Free energy of the spin-½ Kitaev–Heisenberg model on the square–octagon lattice at T = 5

The infinite square–octagon lattice has sites A, B, C and D in each cell (x,y). With a bare letter meaning cell 0, the bonds of type 1 are the translates of A–B and C–D; those of type 2 are the translates of A–C and B–D; those of type 3 are the translates of A–D(0,−1) and B–C(−1,0). Each site has Pauli matrices X, Y, Z, and H is the sum of 2 XᵢXⱼ − YᵢYⱼ − ZᵢZⱼ over bonds of type 1, −XᵢXⱼ + 2 YᵢYⱼ − ZᵢZⱼ over bonds of type 2 and −XᵢXⱼ − YᵢYⱼ + 2 ZᵢZⱼ over bonds of type 3. Bound f = −T ln tr e^(−H/T) per site.

Bounds are rounded outwards (lower ones down, upper ones up). Gaps and their scale Δ come from the printed numbers, and Δ is rounded up.

Cover the lattice with copies of a tile of N sites. The product of their Gibbs states gives Nf ≤ −T ln tr e^(−H_tile/T) + ⟨cut bonds⟩ (Gibbs–Bogoliubov). For a lower bound, put bonds related by H's symmetries in one class, and divide each coupling in the tile by the share of its class that the tiles keep. H is then the mean of that tiling's symmetric images, and as f is concave in H, Nf is at least the scaled tile's free energy.

The tile 1 = A, 2 = B, 3 = C, 4 = D has these levels.
even number of ↓: −2 − 2√19, −4, 2 − 2√3, 0 (×2), 4, 2 + 2√3, −2 + 2√19
odd number of ↓: −6 (×2), −2 (×2), 2 (×2), 6 (×2)
The trace is e^(2.14) + 2e^(6/5) + e^(4/5) + 2e^(2/5) + e^(0.29) + … ≈ 26.7079, and the cut bonds average zero, so f ≤ −4.1061. It lacks a class of bond, and so gives no lower bound.

These are the bounds from the most compact tiles found, with times that leave out that search.
N | bonds kept | f ≥ | f ≤ | time
4 | 4 of 6 | – | −4.1061 | 0.01 s
8 | 9 of 12 | −5.1077 | −4.1707 | 0.04 s

Now order the sites by y, then x, then letter. Give each a shield, a few earlier sites, and let h be its bonds to earlier sites. By strong subadditivity, f is at least the mean over sites of ⟨h⟩ − T[S(site and shield) − S(shield)]. Each term alone is at least −T ln λmax(R), where R is e^(−h/T) traced over the site.
A has the earlier neighbour D(0,−1), and R = 2.283. Its shield then grows by C(−1,0), D(1,−1), D(−1,0).
B has the earlier neighbours A, C(−1,0), and R has eigenvalues 2.071, 2.693 (×2), 2.879. Its shield then grows by D(1,−1), D(−1,0).
C has the earlier neighbour A, and R = 2.283. Its shield then grows by B, D(1,−1), D(2,−1).
D has the earlier neighbours C, B, and R has eigenvalues 2.071, 2.693 (×2), 2.879. Its shield then grows by D(−1,0), D(−2,0).
So −(5/4) ln(2.283 × 2.879 × 2.283 × 2.879) gives f ≥ −4.71. The Markov entropy decomposition instead minimizes that mean over density matrices that agree wherever their images under H's symmetries overlap, with shields grown to k sites. Its gap to the best tiling's f ≤ −4.1707 is given relative to Δ = 0.966, the most that the best lower bound lets f lie below −T ln 2.
k | unknown averages | f ≥ | gap/Δ | time
1 | 10 | −4.5620 | 41% | 0.2 s
2 | 13 | −4.4536 | 29% | 0.1 s
3 | 111 | −4.4420 | 28% | 0.3 s
4 | 443 | −4.4313 | 27% | 0.6 s

These are some uncertified averages in the density matrices that attain those bounds, with a dash where none of them holds the sites.
average | k = 1 | k = 2 | k = 4
⟨XX⟩ on A, B | −0.400 | −0.391 | −0.384
⟨YY⟩ on A, B | 0.346 | 0.277 | 0.270
⟨ZZ⟩ on A, B | 0.327 | 0.271 | 0.254
⟨XX⟩ on A, D(0,−1) | 0.321 | 0.261 | 0.251
⟨ZZ⟩ on A, D(0,−1) | −0.399 | −0.411 | −0.382
⟨XX⟩ on A, C(−1,0) | −0.321 | −0.102 | −0.071
⟨XX⟩ on D(0,−1), C(−1,0) | – | −0.219 | −0.016
⟨XX⟩ on C, B | −0.347 | −0.137 | −0.134

For comparison, the high-temperature series −T ln 2 − (9/2)T⁻¹ − 3T⁻² + (27/2)T⁻³ is no bound. It is set beside the bounds on f here.
T | k = 3 ≥ | tiles ≤ | series
20 | −14.096 | −14.036 | −14.094
10 | −7.408 | −7.284 | −7.398
5 | −4.442 | −4.170 | −4.378
5/2 | −3.580 | −3.012 | −3.149
5/4 | −3.604 | −2.761 | 0.526